Raising a lower bound with dressed operators: the π electrons of the cyclopentadienide ion with its C5–H10 bond stretched to 1.25 Å

The cyclopentadienide ion (C₅H₅⁻, SMILES c1cc[cH-]c1, with its heavy atoms numbered from the left), with its C5–H10 bond stretched from 1.09 to 1.25 Å. Bond lengths in Å: C1–C2, C2–C3, C3–C4, C4–C5, C1–C5 1.39. We keep 6 electrons in 5 delocalized RHF/6-31G orbitals, named by their main parts, and freeze the other 30. Filled in the mean field: 1 = p(C1) + p(C2) + p(C3) + p(C4) + p(C5), 2 = p(C2) + p(C3) − p(C5), 3 = p(C1) + p(C2) − p(C3) − p(C4). Empty: 4 = p(C1) + p(C4) − p(C5), 5 = p(C1) − p(C2) + p(C3) − p(C4).

Let a_p and b_p remove an up and a down electron from orbital p, and E_pq = a_p†a_q + b_p†b_q. Then H = Σ h_pq E_pq + ½ Σ (pq|rs) (E_pq E_rs − δ_qr E_ps) is defined by these rounded integrals, with h_pq = h_qp and (pq|rs) = (qp|rs) = (rs|pq). Any others are set to zero. That can drop small repulsion integrals, apart from their mean field, which we add to h. With that and the rounding, this H is only a model of the active space. Energies are in millihartree.
h11 = −1738, h22 = −1527, h33 = −1527, h44 = −1267, h55 = −1266
(11|11) = 336, (11|22) = 326, (11|33) = 325, (11|44) = 341, (11|55) = 340, (22|22) = 341, (22|33) = 295, (22|44) = 334, (22|55) = 334, (33|33) = 341, (33|44) = 334, (33|55) = 334, (44|44) = 416, (44|55) = 305, (55|55) = 416
(12|12) = 87, (13|13) = 87, (14|14) = 49, (15|15) = 48, (23|23) = 23, (24|24) = 69, (25|25) = 69, (34|34) = 69, (35|35) = 69, (45|45) = 55
(22|14) = −33, (22|24) = 20, (22|35) = −20, (33|14) = 32, (33|24) = −20, (33|35) = 20, (44|12) = −66, (44|24) = 50, (44|35) = 50, (55|12) = 65, (55|24) = −50, (55|35) = −50
(12|24) = −62, (12|35) = −62, (13|25) = −62, (13|34) = 62, (13|45) = 65, (14|24) = −32, (14|35) = 32, (15|23) = −32, (15|25) = 32, (15|34) = 32, (23|25) = −20, (23|34) = −20, (24|35) = 23, (25|34) = −23, (25|45) = −50, (34|45) = 50

E₀ is the lowest energy of this finite-basis H for 6 electrons with total spin 0. ⟨H⟩ is linear in the moments γ_pq = ⟨E_pq⟩ and Γ(pq|rs) = ⟨E_pq E_rs⟩ − δ_qr γ_ps, the spin-free one- and two-electron reduced density matrices (RDMs). As H is real, we can take the state to be real, with γ_pq = γ_qp and Γ(pq|rs) = Γ(rs|pq) = Γ(qp|sr). Minimizing ⟨H⟩ over all values of the moments that meet a chosen set of necessary conditions is a semidefinite program, and gives a lower bound (the variational 2-RDM method, or bootstrap).

Our operators are the excitations E_pq, the triplet excitations M_pq = √6 b_p†a_q, the singlet pairs S_pq = b_q a_p + b_p a_q, the triplet pairs T_pq = √6 a_q a_p, the hole pairs S† and T†, and c_p = √2 a_p and c†. The square roots only clear fractions. Averaging a state over all directions of its spin leaves γ and Γ unchanged, so we always do so, for trial states too. Then γ and Γ determine the averages of our operators' products. Normal ordering gives
⟨E_pq†E_rs⟩ = δ_pr γ_qs + Γ(qp|rs)
⟨M_pq†M_rs⟩ = 3δ_pr γ_qs − Γ(qp|rs) − 2Γ(qs|rp)
⟨S_pq†S_rs⟩ = Γ(pr|qs) + Γ(ps|qr)

The N-representability conditions that we impose are:
- Sum rules, two for the number of electrons and one for the total spin: Σ γ_pp = 6, Σ_r Γ(pq|rr) = 5γ_pq and Σ_r Γ(pr|rq) = −γ_pq.
- Box bounds: 0 ≤ γ_pp ≤ 2, 0 ≤ Γ(pp|qq) ≤ 4, and any other γ is within ±1 and Γ within ±2.
- ⟨A†A⟩ ≥ 0 for each single operator A above.
- The square O†O has ⟨O†O⟩ ≥ 0 for every real combination O of the operators in a chosen basis, so that their moment matrix ⟨A†B⟩ is positive semidefinite. It has a block for each type of operator, and the constant 1 counts as type E. Complete blocks give the P (S, T), Q (S†, T†) and G (E, M) conditions.

This H is small enough to diagonalize, so we do that first. To make a trial state, we take the main kets of the exact lowest state, and optimize and round their amplitudes. This trial state, which we don't normalize, gives an upper bound. In its kets, pq creates the singlet pair a_p†b_q† + a_q†b_p†, and pp creates a_p†b_p†.
ψ = 200|11 22 33⟩ − 16|11 22 44⟩ − 16|11 22 55⟩ − 16|11 33 44⟩ − 16|11 33 55⟩ − 9|12 33 44⟩ + 9|12 33 55⟩ + 9|13 22 45⟩ − 8|22 33 44⟩ − 8|22 33 55⟩ − 5|11 24 35⟩ + 5|11 25 34⟩ + 4|11 44 55⟩
Its energy is U ≈ −5220.411, and its correlation energy, counted from its first ket, is 44. The orbitals hold 1.98, 1.96, 1.96, 0.05 and 0.05 electrons. By the gap we mean U minus the lower bound, and by a gain or loss a rise or fall of the lower bound. We also solve with complete blocks beforehand, and use that bound and E₀ to judge our progress and decide when to stop.

We start with these operators in the basis:
Complete blocks: S†, T†
The bound is then −5522.

The solver's cost grows with the size of the moment matrix, so here we add dressed operators: fixed combinations of up to 8 terms, each of which takes only one row. To find candidates, we take the matrix that each block would have if it were complete, as 1 − θ times its value at the minimizer plus θ times its value in ψ. We search it for small submatrices with a negative eigenvalue, and round the lowest eigenvectors of the most promising. There are three ways to use each: imposing only its own square, adding it to the basis as one operator, so that it can mix with the others in its block, and adding each of its terms separately. Each way includes the one before. At each step we try each candidate as one operator, and keep the one that gains most. Afterwards we compare the three ways for the winner and a random sample of the others. Choices are made before rounding, and ties or very near ties are broken arbitrarily. Gains, losses and computed bounds follow from the rounded gaps, so a very small gain or loss shows as zero. Moments, matrix entries, weights and other diagnostics are each rounded from unrounded values, so they can disagree in the last digits, or show as zero when small. Numbers are computed in floating point unless they are called proved. Proved bounds are rounded outwards, and the windows between them come from the printed numbers, as do percentages. By the minimizer we mean the optimal moments, taken near their analytic centre if they aren't unique.

The dual solution is a certificate: it writes ⟨H⟩ as the bound plus nonnegative terms, such as weighted squares. A term's slack is its value in ψ, so the slacks add up to the gap and show where the bound, or ψ, falls short. In a tight certificate, an operator's square can therefore have a large weight only if the operator nearly annihilates ψ. A certificate's split into squares isn't unique, so squares that we quote in different places can come from different splits. If a square averages to −v at the minimizer, forcing it up to zero should raise the bound by about kv²/2, where k is its stiffness. A new operator often gains more than that, since it allows other squares too. One extra solve gives the stiffness of every square: 1/k = gᵀ(∇²Φ)⁻¹g, where g is the gradient of that average with respect to the independent moments, and Φ = −μ Σ log det is the interior-point solver's barrier, summed over the blocks and scalar inequalities, at the central path's point with μ = gap/200.

Step 1. The gap is 302. We try 6 candidates.
Slack in each block or other part of the certificate, leaving out any that rounds to zero: single operators 5, S† 261, T† 36.
Terms with most slack, taking at most one from each block: the square of S44† + 0.99 S55† + 0.42 S11† + 0.35 S33† + … with weight 21 has 137.
The minimizer has Γ(45|45) = −1.64 (0.02 in ψ; coefficient 55 in ⟨H⟩, counting every term with this moment), γ44 = 0.18, γ55 = 0.18, Γ(44|55) = 0.18 and Γ(45|54) = −0.18. For O = M45 − M54,
⟨O†O⟩ = [3γ55 − 2Γ(44|55) − Γ(45|54)] + [3γ44 − 2Γ(44|55) − Γ(45|54)] + 6Γ(45|45) = 0.36 + 0.36 − 9.84 = −9.12, against 0.36 in ψ.
θ | O | ⟨O†O⟩ | in ψ | k | kv²/2 | gain from its square | as one operator | as separate terms
0 | E45 + E54 + 0.5 E34 − 0.4 E25 − 0.3 E52 | −5.5 | 0.25 | 35 | 529 | 140 | 140 | 183
0 | E45 + E54 | −3.3 | 0.14 | 50 | 272 | 103 | 103 | 103
0.7 | E45 + E54 + 0.5 E34 − 0.4 E25 − 0.2 E52 | −5.3 | 0.18 | 41 | 576 | 139 | 139 | 183
0 | M45 − M54 | −9.1 | 0.36 | 9.2 | 381 | 104 | 104 | 104
0 | S44 + S55 | −6.5 | 0.22 | 29 | 613 | 109 | 109 | 109
0 | S44 + 0.8 S35 | −1.5 | 0.10 | 110 | 124 | 67 | 67 | 67
We keep E45 + E54 + 0.5 E34 − 0.4 E25 − 0.3 E52. Since E25 puts an electron into the nearly full orbital 2, it nearly annihilates ψ, and its square averages to only 0.027 there.

Step 2. The gap is 161.5. We try 11 candidates, and show 5.
Slack by part: box bounds 2, single operators 5, E 7, S† 118, T† 30.
Terms with most slack: the square of S25† − 0.97 S34† − 0.7 S45† − 0.4 S13† + … with weight 61 has 52; the square of T23† + 0.29 T45† + 0.09 T15† − 0.08 T34† + … with weight 74 has 23.
The off-diagonal moments that lower the minimizer's energy most, relative to ψ, are Γ(24|44) = −0.33 (0.00 in ψ; coefficient 100 in ⟨H⟩), Γ(35|55) = 0.32 (0.00 in ψ; coefficient −100 in ⟨H⟩) and Γ(34|45) = −0.32 (0.00 in ψ; coefficient 100 in ⟨H⟩).
The minimizer has Γ(45|45) = 0.37 (0.02 in ψ; coefficient 55 in ⟨H⟩), Γ(44|55) = 0.33 (0.02 in ψ), γ44 = 0.20, γ55 = 0.21 and Γ(45|54) = −0.07. For O = M45 + M54,
⟨O†O⟩ = [3γ55 − 2Γ(44|55) − Γ(45|54)] + [3γ44 − 2Γ(44|55) − Γ(45|54)] − 6Γ(45|45) = 0.04 + 0.01 − 2.22 = −2.17, against 0.12 in ψ.
θ | O | ⟨O†O⟩ | in ψ | k | kv²/2 | gain from its square | as one operator | as separate terms
0 | E24 + E35 + 0.9 E44 − 0.9 E55 + 0.6 E42 + 0.6 E53 | −5.2 | 0.89 | 6.4 | 87 | 75.1 | 75.1 | 86.8
0.7 | E24 + E35 + 0.8 E44 − 0.8 E55 + 0.3 E42 + 0.3 E53 | −3.7 | 0.17 | 17 | 116 | 86.0 | 86.0 | 86.8
0 | M54 + 0.8 M45 − 0.7 M34 + 0.3 M52 | −4.0 | 0.59 | 5.3 | 42 | 40.7 | 40.7 | 56.9
0 | M45 + M54 | −2.2 | 0.12 | 4.8 | 12 | 17.5 | 17.5 | 17.5
0 | S44 − S55 | −1.5 | 0.06 | 13 | 15 | 19.6 | 19.6 | 19.6
We keep E24 + E35 + 0.8 E44 − 0.8 E55 + 0.3 E42 + 0.3 E53. Since E35 puts an electron into the nearly full orbital 3, it nearly annihilates ψ, and its square averages to only 0.027 there.

Step 3. The gap is 75.5. We try 9 candidates, and show 5.
Slack by part: single operators 1, E 13, S† 54, T† 8.
Off the diagonal, the energy is lowered most by Γ(34|54) = −0.37 (0.00 in ψ; coefficient 100 in ⟨H⟩), Γ(25|45) = 0.31 (0.00 in ψ; coefficient −100 in ⟨H⟩) and Γ(34|34) = −0.44 (−0.16 in ψ; coefficient 69 in ⟨H⟩).
The minimizer has Γ(45|45) = 0.49 (0.02 in ψ; coefficient 55 in ⟨H⟩), γ44 = 0.14, γ55 = 0.16, Γ(44|55) = 0.07 and Γ(45|54) = −0.07. For O = M45 + M54,
⟨O†O⟩ = [3γ55 − 2Γ(44|55) − Γ(45|54)] + [3γ44 − 2Γ(44|55) − Γ(45|54)] − 6Γ(45|45) = 0.41 + 0.35 − 2.94 = −2.18, against 0.12 in ψ.
θ | O | ⟨O†O⟩ | in ψ | k | kv²/2 | gain from its square | as one operator | as separate terms
0.7 | E34 − 0.7 E25 + 0.7 E45 + 0.2 E43 − 0.2 E52 | −1.2 | 0.04 | 66 | 48 | 35.7 | 42.6 | 52.5
0 | M45 + M54 | −2.2 | 0.12 | 8.5 | 21 | 18.0 | 18.0 | 18.0
0 | M45 + M54 + 0.6 M25 − 0.6 M34 | −5.2 | 0.13 | 3.9 | 53 | 28.0 | 28.0 | 30.0
0 | S44 − S55 | −1.5 | 0.06 | 15 | 17 | 15.5 | 15.5 | 15.8
0 | S44 − 0.8 S55 + 0.7 S35 | −2.2 | 0.07 | 13 | 31 | 22.5 | 22.5 | 23.2
We keep E34 − 0.7 E25 + 0.7 E45 + 0.2 E43 − 0.2 E52. To see why E34 and E43 go together, note that E34|11 22 44⟩ = E43|11 22 33⟩. These kets have amplitudes −16 and 200 in ψ, so they cancel in E34 + 0.08 E43. Its square averages to 0.015 in ψ, against 0.027 for E34 alone.

Step 4. The gap is 32.9. We try 14 candidates, and show 5.
Slack by part: single operators 0.9, E 13.4, S† 15.8, T† 2.8.
Terms with most slack: the square of E24 + E35 + 0.8 E44 − 0.8 E55 + … with weight 41 has 7; the square of S24† − 0.79 S22† − 0.72 S33† − 0.62 S11† + … with weight 34 has 6.
Off the diagonal, the energy is lowered most by Γ(25|45) = 0.20 (0.00 in ψ; coefficient −100 in ⟨H⟩), Γ(35|55) = 0.11 (0.00 in ψ; coefficient −100 in ⟨H⟩), Γ(34|34) = −0.30 (−0.16 in ψ; coefficient 69 in ⟨H⟩) and Γ(34|45) = −0.09 (0.00 in ψ; coefficient 100 in ⟨H⟩).
The minimizer has Γ(25|45) = 0.20 (0.00 in ψ; coefficient −100 in ⟨H⟩) and Γ(35|55) = 0.11 (0.00 in ψ; coefficient −100 in ⟨H⟩). For A = S55, B = S24, C = S35 and D = S22,
⟨A†A⟩ = 2Γ(55|55) = 0.18
⟨A†B⟩ = 2Γ(25|45) = 0.40, ⟨B†B⟩ = Γ(22|44) + Γ(24|42) = 0.05
⟨A†C⟩ = 2Γ(35|55) = 0.22, ⟨B†C⟩ = Γ(23|45) + Γ(25|43) = 0.00, ⟨C†C⟩ = Γ(33|55) + Γ(35|53) = 0.04
⟨A†D⟩ = 2Γ(25|25) = −0.55, ⟨B†D⟩ = 2Γ(22|24) = 0.07, ⟨C†D⟩ = 2Γ(23|25) = −0.05, ⟨D†D⟩ = 2Γ(22|22) = 3.86
So O = A − 0.9B − 0.5C + 0.1D has ⟨O†O⟩ = −0.79, against 0.064 in ψ.
θ | O | ⟨O†O⟩ | in ψ | k | kv²/2 | gain from its square | as one operator | as separate terms
0 | E54 − 0.8 E25 + 0.7 E34 − 0.6 E45 | −0.57 | 0.10 | 15 | 2.4 | 2.5 | 7.9 | 9.9
0.7 | E25 − 0.9 E34 − 0.9 E54 + 0.5 E45 − 0.1 E43 + 0.1 E52 | −0.69 | 0.045 | 16 | 3.8 | 3.9 | 7.7 | 9.9
0 | E25 − 0.8 E54 + 0.2 E52 | −0.34 | 0.075 | 68 | 3.9 | 3.2 | 5.9 | 9.6
0 | S55 − 0.9 S24 − 0.5 S35 + 0.1 S22 | −0.79 | 0.064 | 17 | 5.3 | 4.0 | 4.0 | 4.5
0.7 | S24 − 0.9 S55 + 0.7 S35 | −0.77 | 0.076 | 17 | 5.0 | 3.9 | 3.9 | 4.3
We keep E54 − 0.8 E25 + 0.7 E34 − 0.6 E45.

Step 5. The gap is 25.03. We try 14 candidates, and show 6.
The minimizer has Γ(24|55) = 0.087 (0.00 in ψ; coefficient −100 in ⟨H⟩), Γ(24|42) = −0.058 (−0.023 in ψ; coefficient 69 in ⟨H⟩), γ22 = 1.95, γ44 = 0.073, γ55 = 0.07, Γ(24|24) = −0.22 and Γ(55|55) = 0.07. For O = E24 − 0.5 E55 + 0.1 E42,
⟨O†O⟩ = [γ44 + Γ(24|42)] + 0.25[γ55 + Γ(55|55)] + 0.01[γ22 + Γ(24|42)] − 1.1Γ(24|55) + 0.2Γ(24|24) = 0.015 + 0.035 + 0.019 − 0.096 − 0.044 = −0.071, against 0.037 in ψ.
θ | O | ⟨O†O⟩ | in ψ | k | kv²/2 | gain from its square | as one operator | as separate terms
0 | E24 − 0.6 E55 + 0.5 E44 | −0.12 | 0.070 | 67 | 0.48 | 0.60 | 1.53 | 1.77
0.7 | E24 − 0.8 E35 + 0.3 E44 − 0.3 E55 − 0.1 E41 | −0.13 | 0.016 | 55 | 0.46 | 0.51 | 0.66 | 5.23
0 | E24 − 0.5 E55 + 0.1 E42 | −0.071 | 0.037 | 260 | 0.66 | 0.79 | 1.28 | 2.90
0.7 | M24 − 0.6 M44 + 0.6 M55 − 0.1 M42 | −0.45 | 0.062 | 6.5 | 0.66 | 0.77 | 0.77 | 1.73
0 | S25 − S45 | −0.24 | 0.054 | 20 | 0.58 | 0.72 | 0.72 | 0.75
0.7 | S45 − 0.7 S25 + 0.1 S13 | −0.19 | 0.020 | 37 | 0.67 | 0.77 | 0.77 | 0.88
We keep E24 − 0.6 E55 + 0.5 E44.

Step 6. The gap is 23.50. We try 15 candidates, and show 6.
Terms with most slack: the square of E24 + 0.86 E35 − 0.77 E55 + 0.76 E44 + … with weight 48 has 6; the square of S33† + 0.73 S22† + 0.64 S11† + 0.27 S55† + … with weight 50 has 3.4; the square of M22 with weight 32 has 1.4.
Off the diagonal, the energy is lowered most by Γ(15|34) = −0.22 (−0.09 in ψ; coefficient 64 in ⟨H⟩), Γ(34|34) = −0.27 (−0.16 in ψ; coefficient 69 in ⟨H⟩), Γ(12|24) = 0.06 (0.00 in ψ; coefficient −124 in ⟨H⟩) and Γ(35|35) = −0.24 (−0.16 in ψ; coefficient 69 in ⟨H⟩).
The minimizer has Γ(35|55) = 0.057 (0.00 in ψ; coefficient −100 in ⟨H⟩), Γ(34|54) = −0.052 (0.00 in ψ; coefficient 100 in ⟨H⟩), Γ(33|55) = 0.09, Γ(35|53) = −0.06, Γ(44|44) = 0.08, Γ(45|45) = 0.01 and Γ(55|55) = 0.06. For O = S35 − 0.6 S55 + 0.5 S44,
⟨O†O⟩ = [Γ(33|55) + Γ(35|53)] + 0.72Γ(55|55) + 0.5Γ(44|44) − 2.4Γ(35|55) + 2Γ(34|54) − 1.2Γ(45|45) = 0.030 + 0.043 + 0.040 − 0.137 − 0.104 − 0.012 = −0.140, against 0.058 in ψ.
θ | O | ⟨O†O⟩ | in ψ | k | kv²/2 | gain from its square | as one operator | as separate terms
0.7 | E34 + 0.9 E25 + 0.4 E45 + 0.1 E51 | −0.10 | 0.011 | 150 | 0.75 | 0.77 | 0.87 | 2.07
0 | E35 + 0.3 E44 + 0.1 E53 | −0.049 | 0.024 | 700 | 0.84 | 0.92 | 1.71 | 3.07
0 | E35 + 0.1 E53 | −0.030 | 0.016 | 990 | 0.45 | 0.55 | 2.59 | 2.77
0.7 | M35 + 0.6 M55 − 0.1 M53 − 0.06 M41 | −0.21 | 0.025 | 23 | 0.51 | 0.56 | 0.56 | 0.61
0 | S35 − 0.6 S55 + 0.5 S44 | −0.14 | 0.058 | 17 | 0.17 | 0.15 | 0.15 | 0.25
0.7 | S35 + 0.8 S44 − 0.8 S55 − 0.2 S12 | −0.23 | 0.048 | 6.5 | 0.17 | 0.12 | 0.12 | 0.31
We keep E35 + 0.1 E53. Note that E35|11 22 55⟩ = E53|11 22 33⟩. These kets have amplitudes −16 and 200 in ψ, so they cancel in E35 + 0.08 E53. Its square averages to 0.015 in ψ, against 0.027 for E35 alone.

Step 7. The gap is 20.91. We try 14 candidates, and show 5.
Slack by part: single operators 1.7, E 8.4, S† 7.3, T† 3.5.
The minimizer has Γ(24|24) = −0.26 (−0.16 in ψ; coefficient 69 in ⟨H⟩) and Γ(24|42) = −0.048 (−0.023 in ψ; coefficient 69 in ⟨H⟩). For A = E24, B = E14, C = E42 and D = E41,
⟨A†A⟩ = γ44 + Γ(24|42) = 0.035
⟨A†B⟩ = Γ(14|42) = 0.007, ⟨B†B⟩ = γ44 + Γ(14|41) = 0.035
⟨A†C⟩ = Γ(24|24) = −0.265, ⟨B†C⟩ = Γ(14|24) = 0.14, ⟨C†C⟩ = γ22 + Γ(24|42) = 1.89
⟨A†D⟩ = Γ(14|24) = 0.14, ⟨B†D⟩ = Γ(14|14) = −0.08, ⟨C†D⟩ = γ12 + Γ(14|42) = 0.01, ⟨D†D⟩ = γ11 + Γ(14|41) = 1.92
So O = A − 0.6B + 0.2C − 0.1D has ⟨O†O⟩ = −0.044, against 0.024 in ψ.
θ | O | ⟨O†O⟩ | in ψ | k | kv²/2 | gain from its square | as one operator | as separate terms
0 | E34 + 0.7 E25 + 0.6 E15 − 0.4 E54 + 0.3 E23 + 0.2 E43 + 0.2 E51 | −0.17 | 0.076 | 40 | 0.58 | 0.56 | 0.84 | 3.16
0.7 | E34 + 0.6 E25 + 0.5 E15 − 0.2 E54 + 0.1 E43 + 0.1 E51 | −0.11 | 0.007 | 130 | 0.79 | 0.73 | 1.29 | 2.85
0 | E24 − 0.6 E14 + 0.2 E42 − 0.1 E41 | −0.044 | 0.024 | 490 | 0.47 | 0.79 | 1.61 | 2.55
0 | M14 − M24 + 0.7 M35 − 0.7 M55 + 0.6 M44 − 0.2 M41 + 0.2 M42 − 0.2 M53 | −0.73 | 0.16 | 3.1 | 0.83 | 0.95 | 0.95 | 1.74
0 | S44 + 0.9 S55 − 0.3 S14 + 0.2 S22 + 0.2 S33 + 0.1 S11 | −0.26 | 0.031 | 6.2 | 0.21 | 0.17 | 0.17 | 0.36
We keep E24 − 0.6 E14 + 0.2 E42 − 0.1 E41. Note that E24|11 33 44⟩ = E42|11 22 33⟩. These kets have amplitudes −16 and 200 in ψ, so they cancel in E24 + 0.08 E42. Its square averages to 0.015 in ψ, against 0.027 for E24 alone.

Step 8. The gap is 19.30. We try 12 candidates, and show 5.
The minimizer has Γ(45|45) = −0.10 (0.02 in ψ; coefficient 55 in ⟨H⟩) and Γ(34|54) = 0.05 (0.00 in ψ; coefficient 100 in ⟨H⟩). For A = E45, B = E34, C = E25 and D = E54,
⟨A†A⟩ = γ55 + Γ(45|54) = 0.07
⟨A†B⟩ = Γ(34|54) = 0.05, ⟨B†B⟩ = γ44 + Γ(34|43) = 0.04
⟨A†C⟩ = Γ(25|54) = 0.03, ⟨B†C⟩ = Γ(25|43) = −0.05, ⟨C†C⟩ = γ55 + Γ(25|52) = 0.03
⟨A†D⟩ = Γ(45|45) = −0.10, ⟨B†D⟩ = Γ(34|45) = 0.02, ⟨C†D⟩ = Γ(25|45) = 0.02, ⟨D†D⟩ = γ44 + Γ(45|54) = 0.08
So O = A − 0.9B − 0.8C + 0.8D has ⟨O†O⟩ = −0.25, against 0.13 in ψ.
θ | O | ⟨O†O⟩ | in ψ | k | kv²/2 | gain from its square | as one operator | as separate terms
0 | E34 − 0.9 E45 − 0.8 E54 + 0.7 E25 + 0.1 E43 + 0.1 E51 | −0.28 | 0.11 | 13 | 0.51 | 0.76 | 0.95 | 1.80
0.7 | E34 + 0.6 E25 + 0.4 E15 − 0.4 E45 − 0.2 E54 + 0.1 E43 + 0.1 E51 | −0.14 | 0.019 | 99 | 1.0 | 1.41 | 1.45 | 2.73
0 | E45 − 0.9 E34 − 0.8 E25 + 0.8 E54 | −0.25 | 0.13 | 13 | 0.41 | 0.61 | 0.95 | 1.23
0 | S44 + S55 + 0.2 S22 + 0.2 S33 | −0.62 | 0.041 | 3.0 | 0.58 | 0.66 | 0.66 | 0.71
0 | S44 + S55 + 0.2 S22 | −0.42 | 0.13 | 2.8 | 0.25 | 0.33 | 0.33 | 0.36
We keep E34 + 0.6 E25 + 0.4 E15 − 0.4 E45 − 0.2 E54 + 0.1 E43 + 0.1 E51.

Step 9. The gap is 17.85. We try 12 candidates, and show 5.
The minimizer has Γ(35|53) = −0.043 (−0.023 in ψ; coefficient 69 in ⟨H⟩), Γ(14|35) = −0.17 (−0.09 in ψ; coefficient 64 in ⟨H⟩), Γ(24|53) = 0.027 (0.019 in ψ; coefficient 46 in ⟨H⟩), γ11 = 1.97, γ44 = 0.072, γ55 = 0.071, Γ(14|24) = 0.12, Γ(14|41) = −0.04 and Γ(24|42) = −0.040. For O = E35 − 0.9 E24 + 0.1 E41,
⟨O†O⟩ = [γ55 + Γ(35|53)] + 0.81[γ44 + Γ(24|42)] + 0.01[γ11 + Γ(14|41)] − 1.8Γ(24|53) + 0.2Γ(14|35) − 0.18Γ(14|24) = 0.028 + 0.026 + 0.019 − 0.049 − 0.034 − 0.022 = −0.032, against 0.0025 in ψ.
θ | O | ⟨O†O⟩ | in ψ | k | kv²/2 | gain from its square | as one operator | as separate terms
0 | E54 + 0.9 E45 + 0.6 E15 + 0.4 E25 + 0.1 E52 | −0.14 | 0.13 | 10 | 0.10 | 0.11 | 0.35 | 1.28
0.7 | E14 + E35 + 0.14 E53 + 0.1 E41 | −0.053 | 0.0037 | 240 | 0.34 | 0.32 | 0.60 | 1.67
0 | E35 − 0.9 E24 + 0.1 E41 | −0.032 | 0.0025 | 830 | 0.42 | 0.41 | 0.67 | 1.63
0.7 | M34 + 0.9 M15 + 0.9 M25 − 0.3 M54 − 0.2 M43 − 0.2 M52 − 0.1 M51 | −0.51 | 0.063 | 7.5 | 1.0 | 1.30 | 1.30 | 1.63
0.7 | M34 + 0.9 M25 − 0.1 M43 − 0.1 M51 − 0.1 M52 | −0.18 | 0.006 | 33 | 0.53 | 0.62 | 0.62 | 0.75
We keep M34 + 0.9 M15 + 0.9 M25 − 0.3 M54 − 0.2 M43 − 0.2 M52 − 0.1 M51. Note that M34|11 22 44⟩ = −M43|11 22 33⟩. These kets have amplitudes −16 and 200 in ψ, so they cancel in M34 − 0.08 M43. Its square averages to 0.016 in ψ, against 0.054 for M34 alone.

Step 10. The gap is 16.55. We try 13 candidates, and show 6.
Terms with most slack: the square of E34 − 0.95 E25 + 0.61 E45 + 0.55 E54 + … with weight 69 has 4.0; the square of S11† + 0.99 S22† + 0.94 S33† + 0.28 S55† + … with weight 34 has 2.0.
The minimizer has Γ(14|35) = −0.19 (−0.09 in ψ; coefficient 64 in ⟨H⟩) and Γ(35|35) = −0.21 (−0.16 in ψ; coefficient 69 in ⟨H⟩). For A = E35, B = E14, C = E53 and D = E41,
⟨A†A⟩ = γ55 + Γ(35|53) = 0.032
⟨A†B⟩ = Γ(14|53) = −0.004, ⟨B†B⟩ = γ44 + Γ(14|41) = 0.028
⟨A†C⟩ = Γ(35|35) = −0.21, ⟨B†C⟩ = Γ(14|35) = −0.19, ⟨C†C⟩ = γ33 + Γ(35|53) = 1.90
⟨A†D⟩ = Γ(14|35) = −0.19, ⟨B†D⟩ = Γ(14|14) = −0.10, ⟨C†D⟩ = Γ(14|53) = 0.00, ⟨D†D⟩ = γ11 + Γ(14|41) = 1.92
So O = A + 0.8B + 0.2C + 0.1D has ⟨O†O⟩ = −0.060, against 0.019 in ψ.
θ | O | ⟨O†O⟩ | in ψ | k | kv²/2 | gain from its square | as one operator | as separate terms
0 | E35 + 0.8 E14 + 0.2 E53 + 0.1 E41 | −0.060 | 0.019 | 240 | 0.43 | 0.38 | 0.48 | 1.17
0.7 | E35 + 0.6 E14 + 0.1 E41 − 0.1 E44 + 0.1 E53 + 0.05 E42 | −0.050 | 0.0037 | 370 | 0.46 | 0.37 | 0.80 | 1.21
0 | M45 − 0.9 M54 − 0.3 M32 − 0.3 M34 + 0.1 M43 | −0.34 | 0.31 | 1.5 | 0.09 | 0.11 | 0.27 | 0.62
0.7 | M35 − 0.8 M24 + 0.7 M14 + 0.14 M42 − 0.11 M41 − 0.1 M53 | −0.22 | 0.013 | 28 | 0.68 | 0.97 | 0.97 | 1.21
0 | M24 − M35 + 0.1 M41 − 0.1 M42 + 0.1 M53 | −0.16 | 0.006 | 48 | 0.61 | 0.65 | 0.65 | 0.85
0.7 | S44 + S55 + 0.2 S22 + 0.2 S33 + 0.1 S11 | −0.48 | 0.021 | 3.2 | 0.37 | 0.38 | 0.38 | 0.44
We keep M35 − 0.8 M24 + 0.7 M14 + 0.14 M42 − 0.11 M41 − 0.1 M53. Note that M35|11 22 55⟩ = −M53|11 22 33⟩. These kets have amplitudes −16 and 200 in ψ, so they cancel in M35 − 0.08 M53. Its square averages to 0.016 in ψ, against 0.054 for M35 alone.

Step 11. The gap is 15.58. We try 13 candidates, and show 5.
Off the diagonal, the energy is lowered most by Γ(24|24) = −0.24 (−0.16 in ψ; coefficient 69 in ⟨H⟩), Γ(25|25) = −0.23 (−0.16 in ψ; coefficient 69 in ⟨H⟩), Γ(25|45) = 0.05 (0.00 in ψ; coefficient −100 in ⟨H⟩) and Γ(34|34) = −0.22 (−0.16 in ψ; coefficient 69 in ⟨H⟩).
The minimizer has Γ(25|45) = 0.05 (0.00 in ψ; coefficient −100 in ⟨H⟩) and Γ(44|55) = 0.12 (0.02 in ψ). For A = M54, B = M25 and C = M52,
⟨A†A⟩ = 3γ44 − 2Γ(44|55) − Γ(45|54) = 0.03
⟨A†B⟩ = −3Γ(25|45) = −0.14, ⟨B†B⟩ = 3γ55 − 2Γ(22|55) − Γ(25|52) = 0.13
⟨A†C⟩ = 3γ24 − 2Γ(24|55) − Γ(25|54) = −0.01, ⟨B†C⟩ = −3Γ(25|25) = 0.68, ⟨C†C⟩ = 3γ22 − 2Γ(22|55) − Γ(25|52) = 5.70
So O = A + 0.9B − 0.1C has ⟨O†O⟩ = −0.18, against 0.14 in ψ.
θ | O | ⟨O†O⟩ | in ψ | k | kv²/2 | gain from its square | as one operator | as separate terms
0.7 | E25 + 0.8 E15 + 0.4 E34 − 0.4 E54 − 0.3 E31 + 0.3 E32 + 0.1 E51 + 0.1 E52 | −0.070 | 0.010 | 310 | 0.76 | 0.76 | 1.01 | 2.83
0.7 | E25 + 0.8 E15 + 0.6 E34 − 0.2 E54 + 0.1 E51 + 0.1 E52 | −0.034 | 0.0054 | 670 | 0.39 | 0.51 | 0.62 | 1.35
0 | M54 + 0.9 M25 − 0.1 M52 | −0.18 | 0.14 | 13 | 0.21 | 0.24 | 0.49 | 0.54
0 | M54 + 0.7 M25 − 0.3 M23 | −0.14 | 0.13 | 21 | 0.21 | 0.21 | 0.50 | 0.53
0 | S55 + 0.9 S44 − 0.5 S24 + 0.2 S22 + 0.2 S33 | −0.38 | 0.054 | 4.7 | 0.34 | 0.22 | 0.22 | 0.51
We keep E25 + 0.8 E15 + 0.4 E34 − 0.4 E54 − 0.3 E31 + 0.3 E32 + 0.1 E51 + 0.1 E52.

Step 12. The gap is 14.57. We try 11 candidates, and show 4.
θ | O | ⟨O†O⟩ | in ψ | k | kv²/2 | gain from its square | as one operator | as separate terms
0.7 | E35 + 0.7 E14 − 0.5 E24 − 0.1 E21 + 0.1 E41 + 0.1 E53 | −0.032 | 0.0033 | 780 | 0.40 | 0.30 | 0.49 | 1.72
0.7 | E35 + 0.7 E14 − 0.5 E24 + 0.1 E41 + 0.1 E53 | −0.029 | 0.0028 | 750 | 0.32 | 0.25 | 0.44 | 0.64
0 | S44 + 0.9 S55 + 0.2 S22 + 0.2 S33 | −0.54 | 0.044 | 4.8 | 0.70 | 0.44 | 0.44 | 0.45
0 | S44 + S55 + 0.2 S22 | −0.41 | 0.13 | 3.9 | 0.33 | 0.22 | 0.22 | 0.23
We keep E35 + 0.7 E14 − 0.5 E24 − 0.1 E21 + 0.1 E41 + 0.1 E53.

Step 13. The gap is 14.08. We try 11 candidates, and show 5.
θ | O | ⟨O†O⟩ | in ψ | k | kv²/2 | gain from its square | as one operator | as separate terms
0 | E45 + 0.9 E54 + 0.5 E34 + 0.4 E13 + 0.3 E31 + 0.1 E43 | −0.12 | 0.095 | 37 | 0.27 | 0.22 | 1.09 | 2.55
0.7 | E15 + E23 + 0.9 E34 − 0.8 E32 + 0.3 E54 + 0.2 E31 + 0.1 E43 + 0.1 E51 | −0.093 | 0.012 | 100 | 0.43 | 0.40 | 0.75 | 3.75
0 | M45 − M54 | −0.58 | 0.36 | 1.6 | 0.27 | 0.21 | 0.21 | 0.24
0.7 | S44 + S55 + 0.2 S22 + 0.2 S33 + 0.1 S11 | −0.68 | 0.021 | 4.0 | 0.92 | 0.75 | 0.75 | 0.80
0 | S44 + S55 + 0.2 S33 | −0.50 | 0.13 | 3.6 | 0.45 | 0.32 | 0.32 | 0.33
We keep E45 + 0.9 E54 + 0.5 E34 + 0.4 E13 + 0.3 E31 + 0.1 E43.

Step 14. The gap is 12.99. We try 12 candidates, and show 5.
Slack by part: single operators 0.1, E 7.2, M 0.6, S† 3.2, T† 1.9.
θ | O | ⟨O†O⟩ | in ψ | k | kv²/2 | gain from its square | as one operator | as separate terms
0 | E44 − E55 − 0.7 E12 | −0.063 | 0.10 | 61 | 0.12 | 0.08 | 0.76 | 1.14
0.7 | E23 − E32 − 0.2 E45 | −0.062 | 0.011 | 240 | 0.46 | 0.28 | 0.40 | 0.73
0.7 | M13 − 0.7 M25 − 0.7 M45 − 0.7 M54 + 0.6 M31 + 0.5 M15 + 0.04 M52 | −0.21 | 0.036 | 7.1 | 0.16 | 0.21 | 0.21 | 0.68
0.7 | M13 + 0.6 M31 − 0.6 M45 − 0.5 M54 − 0.2 M25 | −0.11 | 0.027 | 26 | 0.16 | 0.15 | 0.15 | 0.57
0 | S55 + 0.1 S22 + 0.1 S33 | −0.038 | 0.026 | 150 | 0.11 | 0.10 | 0.10 | 0.10
We keep E44 − E55 − 0.7 E12.

Step 15. The gap is 12.23. We try 15 candidates, and show 6.
Terms with most slack: the square of E24 + 0.97 E35 − 0.68 E55 + 0.65 E44 + … with weight 55 has 3.4; the square of S33† + 0.81 S22† + 0.71 S11† + 0.34 S14† + … with weight 39 has 2.0.
θ | O | ⟨O†O⟩ | in ψ | k | kv²/2 | gain from its square | as one operator | as separate terms
0.7 | E23 − 0.9 E32 + 0.5 E15 − 0.5 E45 + 0.5 E54 + 0.2 E34 | −0.10 | 0.005 | 95 | 0.48 | 0.31 | 0.88 | 2.76
0.7 | M13 + 0.6 M31 − 0.6 M45 − 0.6 M54 − 0.3 M25 | −0.15 | 0.031 | 22 | 0.25 | 0.24 | 0.27 | 0.47
0 | S55 + 0.5 S44 + 0.4 S14 − 0.4 S24 + 0.2 S22 + 0.2 S33 + 0.1 S11 | −0.072 | 0.075 | 21 | 0.05 | 0.19 | 0.19 | 0.35
0 | S55 + 0.7 S44 + 0.5 S14 + 0.2 S22 + 0.2 S33 | −0.062 | 0.065 | 13 | 0.02 | 0.16 | 0.16 | 0.17
0.7 | S55 − 0.5 S24 + 0.3 S14 − 0.3 S35 + 0.1 S12 + 0.1 S22 + 0.1 S33 + 0.04 S11 | −0.067 | 0.013 | 71 | 0.16 | 0.20 | 0.20 | 0.31
0.7 | S55 + 0.9 S44 + 0.3 S14 + 0.17 S22 + 0.17 S33 + 0.07 S11 | −0.061 | 0.011 | 9.0 | 0.02 | 0.18 | 0.18 | 0.31
We keep E23 − 0.9 E32 + 0.5 E15 − 0.5 E45 + 0.5 E54 + 0.2 E34.

Step 16. The gap is 11.35. We try 13 candidates, and show 6.
Off the diagonal, the energy is lowered most by Γ(25|25) = −0.23 (−0.16 in ψ; coefficient 69 in ⟨H⟩), Γ(15|34) = −0.15 (−0.09 in ψ; coefficient 64 in ⟨H⟩) and Γ(35|35) = −0.21 (−0.16 in ψ; coefficient 69 in ⟨H⟩).
θ | O | ⟨O†O⟩ | in ψ | k | kv²/2 | gain from its square | as one operator | as separate terms
0.7 | E15 + 0.8 E34 + 0.4 E32 − 0.3 E23 + 0.2 E31 + 0.2 E45 + 0.12 E43 + 0.1 E51 | −0.023 | 0.0050 | 1300 | 0.34 | 0.45 | 1.19 | 1.88
0 | E24 − 0.5 E21 + 0.5 E35 + 0.15 E42 + 0.1 E53 | −0.017 | 0.016 | 1100 | 0.16 | 0.20 | 1.73 | 1.81
0 | M54 − 0.6 M15 − 0.6 M45 + 0.4 M32 + 0.3 M25 + 0.3 M34 | −0.14 | 0.19 | 9.1 | 0.09 | 0.11 | 0.19 | 0.26
0.7 | M14 − 0.8 M24 + 0.7 M35 + 0.13 M42 − 0.13 M53 − 0.1 M41 | −0.029 | 0.0059 | 580 | 0.24 | 0.32 | 0.32 | 0.40
0 | S44 + 0.9 S55 + 0.2 S22 + 0.2 S33 + 0.1 S11 | −0.28 | 0.028 | 12 | 0.47 | 0.67 | 0.67 | 0.81
0 | S44 + 0.8 S55 + 0.2 S22 | −0.11 | 0.11 | 15 | 0.09 | 0.14 | 0.14 | 0.17
We keep E24 − 0.5 E21 + 0.5 E35 + 0.15 E42 + 0.1 E53.

With 16 dressed operators, the bound is −5230.03 and the gap is 9.62. We stop here to keep the program small. The operators' squares alone would leave a gap of 31.5, and their separate terms (35 operators) would leave 6.28.
For comparison, a greedy search with up to 16 plain operators, which also adds many operators at once and prunes them, picks these, with the gap after each: S44 and S55 → 192.6; S35 → 154.7; S24 → 120.0; S25, S34 and S45 → 73.6; S33 → 62.3; S22 → 52.5; E23 and E32 → 43.0; S12 and S13 → 39.4; S11 → 38.5. It takes two more steps, to a gap of 38.1 with 16 operators added in all, but we undo them because they gain less per operator than this search's threshold for a last step, about 1.5% of the gap. For the dressed operators the threshold was 0.5%, so the comparison isn't on equal terms.

Completing every block, which gives all of P, Q and G, would leave a gap of 3.53. Adding the T1 and T2 conditions as well, ⟨O†O + OO†⟩ ≥ 0 for every cubic O, would leave 0.392.

The sum-of-squares certificate for the conditions that we chose, rounded to rational numbers and verified in exact arithmetic, proves E₀ ≥ −5230.03. These are some of its main squares:
weight | operator | slack
191 | S13† − 0.22 S25† + 0.22 S34† + 0.12 S45† + … | 0.3
186 | S12† − 0.19 S35† − 0.18 S24† − 0.05 S44† + … | 0.03
135 | S14† + 0.38 S35† − 0.31 S24† + 0.19 S33† + … | 0.1
107 | S11† + 0.2 S33† + 0.16 S22† + 0.09 S55† + … | 0.4
46 | S22† + 0.39 S33† − 0.25 S35† + 0.15 S55† + … | 0.7
33 | S33† + 0.26 S35† + 0.11 S55† + 0.1 S44† | 0.2

With the trial state, we have proved −5230.03 ≤ E₀ ≤ −5220.41, a window of 9.62, or 22% of ψ's correlation energy. Our earlier diagonalization gave E₀ ≈ −5220.77, so the lower bound is off by 9.26 and the upper by 0.36.